Is there a gap in a qubit chain with the move 010 ↔ 100?

Each site of an infinite chain has the states |0⟩, |1⟩, and H = Σhᵢ, where hᵢ acts on 3 consecutive sites as P₁ + P₂, with orthogonal projectors on
P₁: 2|010⟩ − 3|100⟩
P₂: the span of |001⟩, |011⟩
Bound Δ, the infimum of the positive spectrum over all finite defects and domain walls between zero-energy states.

All bounds are rounded outwards (lower ones down, upper ones up). The percentage width comes from the printed bounds, as does the percentage after “at least”, which is rounded down.

The moves conserve the count N(1). Up to period 3, the repeating patterns on which no term acts are 0 and 1.

Upper bounds. H maps a finite defect in such patterns only to other shapes and positions of it, and any positive level among these is at least Δ (z is the Bloch phase per step, tried at ±1). A search of hundreds of defects for low levels gave these examples:
- …111 00 111… and …111 010 111… form a closed class, which stays in place. On it 13H = [[35,−6], [−6,17]]. Here the lowest level is (26 − 3√13)/13 ≤ 1.168.
- …000 1 000… only hops, in steps of 1. On it 13H = 26 − 6z − 6z⁻¹. At z = 1 this is 14/13.
- …111 0 111… cannot move. On it H = 1.
- …111 000… reaches more than 1000 shapes. Keeping 3, 10, 40, 200, 1000 of them, always adding the narrowest neighbour (widths up to 3, 5, 7, 10, 12), and minimizing ⟨H²⟩/⟨H⟩, which ignores zero modes, gives Δ ≤ 0.345, 0.32042, 0.319777, 0.319774, 0.319774.

On 4 sites, h₁+h₂ splits the strings on which it acts into connected classes:
0001 (and 3 more with this spectrum): 1
0010 0100 1000: [[17,−6,0], [−6,13,−6], [0,−6,9]]/13, characteristic polynomial (x − 1)(169x² − 338x + 81), eigenvalues (13 − 2√22)/13, 1, (13 + 2√22)/13
0011: 2
0101 1001: [[4,−6], [−6,22]]/13, characteristic polynomial 13x² − 26x + 4, eigenvalues (13 − 3√13)/13, (13 + 3√13)/13
1010 1100: [[4,−6], [−6,9]]/13, eigenvalues 0, 1

On 5 sites, h₁+h₂+h₃ has these classes:
00001 (and 6 more with this spectrum): 1
00010 00100 01000 10000: [[17,−6,0,0], [−6,26,−6,0], [0,−6,13,−6], [0,0,−6,9]]/13, characteristic polynomial (x − 1)(169x³ − 676x² + 721x − 162), eigenvalues 0.306, 1, 1.32, 2.37
00011 (and 2 more with this spectrum): 2
00101 01001 10001: [[17,−6,0], [−6,26,−6], [0,−6,22]]/13, eigenvalues 1, 20/13, 32/13
01010 01100 10010 10100 11000: [[8,−6,−6,0,0], [−6,22,0,0,0], [−6,0,26,−6,0], [0,0,−6,13,−6], [0,0,0,−6,9]]/13, eigenvalues 0.248, 0.393, 1.20, 1.82, …
01011 10011: [[17,−6], [−6,35]]/13, characteristic polynomial 13x² − 52x + 43, eigenvalues (26 − 3√13)/13, (26 + 3√13)/13
10101 11001: [[4,−6], [−6,22]]/13, characteristic polynomial 13x² − 26x + 4, eigenvalues (13 − 3√13)/13, (13 + 3√13)/13
11010 11100: [[4,−6], [−6,9]]/13, eigenvalues 0, 1

A short certificate, checked exactly, is M = 0.35{h₁,h₂} + 0.43{h₂,h₃} + 0.22{h₃,h₄} + 0.65{h₁,h₃} + 0.35{h₂,h₄} + {h₁,h₄} + ΣᵢΣ_P aᵢ(P) Pᵢ ≥ 0, where h = ΣP:
projector | a₁, a₂, a₃, a₄ | 1 − Σa
P₁ | 0.14, 0.33, 0.3, 0.1 | 0.13
P₂ | 0.01, 0.42, 0.3, 0.14 | 0.13
The anticommutators have total weight 1 at each distance up to 3, as in H², and farther terms commute and have products ≥ 0. So the translates of M add up to at most H² − 0.13H, and Δ ≥ 0.13.

Lower bounds. Let εₘ be the least nonzero level of m consecutive terms with open ends. Terms more than 2 apart commute, so their products are ≥ 0, and ‖h‖ ≤ 1. Squaring the block and adding its translates, as Knabe did, then gives Δ ≥ (mεₘ − 2²)/(m − 2), which no length below makes positive. More flexibly, a semidefinite program makes Σᵢⱼhᵢhⱼ/(m − |i − j|) − γΣhᵢ/m + Y⊗1 − 1⊗Y ≥ 0 on the block, where Y acts on the excited states of m − 1 terms, within each class of strings that they connect. Over all translates Y cancels and only distant products are missing, so H² ≥ γH and Δ ≥ γ.
m | largest matrix | εₘ ≥ | in the class of | unknowns in Y | γ | seconds
3 | 5 | 0.1679 | 10101 | 15 | 0.105 | 0.07
4 | 9 | 0.1679 | 110101 | 48 | 0.3183 | 0.1
5 | 14 | 0.1679 | 1110101 | 139 | 0.31966 | 0.2
6 | 28 | 0.1679 | 11110101 | 419 | 0.319767 | 0.4
7 | 48 | 0.1679 | 111110101 | – | not run | 0.07
8 | 90 | 0.1679 | 1111110101 | – | not run | 0.1
9 | 165 | 0.1679 | 11111110101 | – | not run | 0.2

What mattered at m = 6. Each version of that inequality is limited by a worst block state (uncertified), whose products at distance 0, 1, … add up to about the best γ, in units of its energy. With Y = 0 it has ≈0, ≈0, ≈0, ≈0, 50, 50% of its energy on successive terms, whereas Y forces equal shares.
version | % of its energy in the leading parts of h | products by distance | γ
Y = 0 | P₁: 50, P₂: 50 | 1.0000, −0.9985, ≈0, ≈0, ≈0, ≈0 | 0.00153
no products beyond distance 2 | P₂: 53, P₁: 47 | 1.000, −0.447, −0.346 | 0.207
full | P₁: 93, P₂: 7 | 1.000, −0.685, −0.012, 0.016, 0.001, 0.0001 | 0.319767

So 0.319767 ≤ Δ ≤ 0.319774, a width of 0.0022% of the upper bound. The level ε₉ ≤ 0.1680, with ≈0, ≈0, ≈0, ≈0, ≈0, ≈0, ≈0, 50, 50% of its energy on successive terms, lies at least 47% below Δ: the ends put it inside the bulk gap.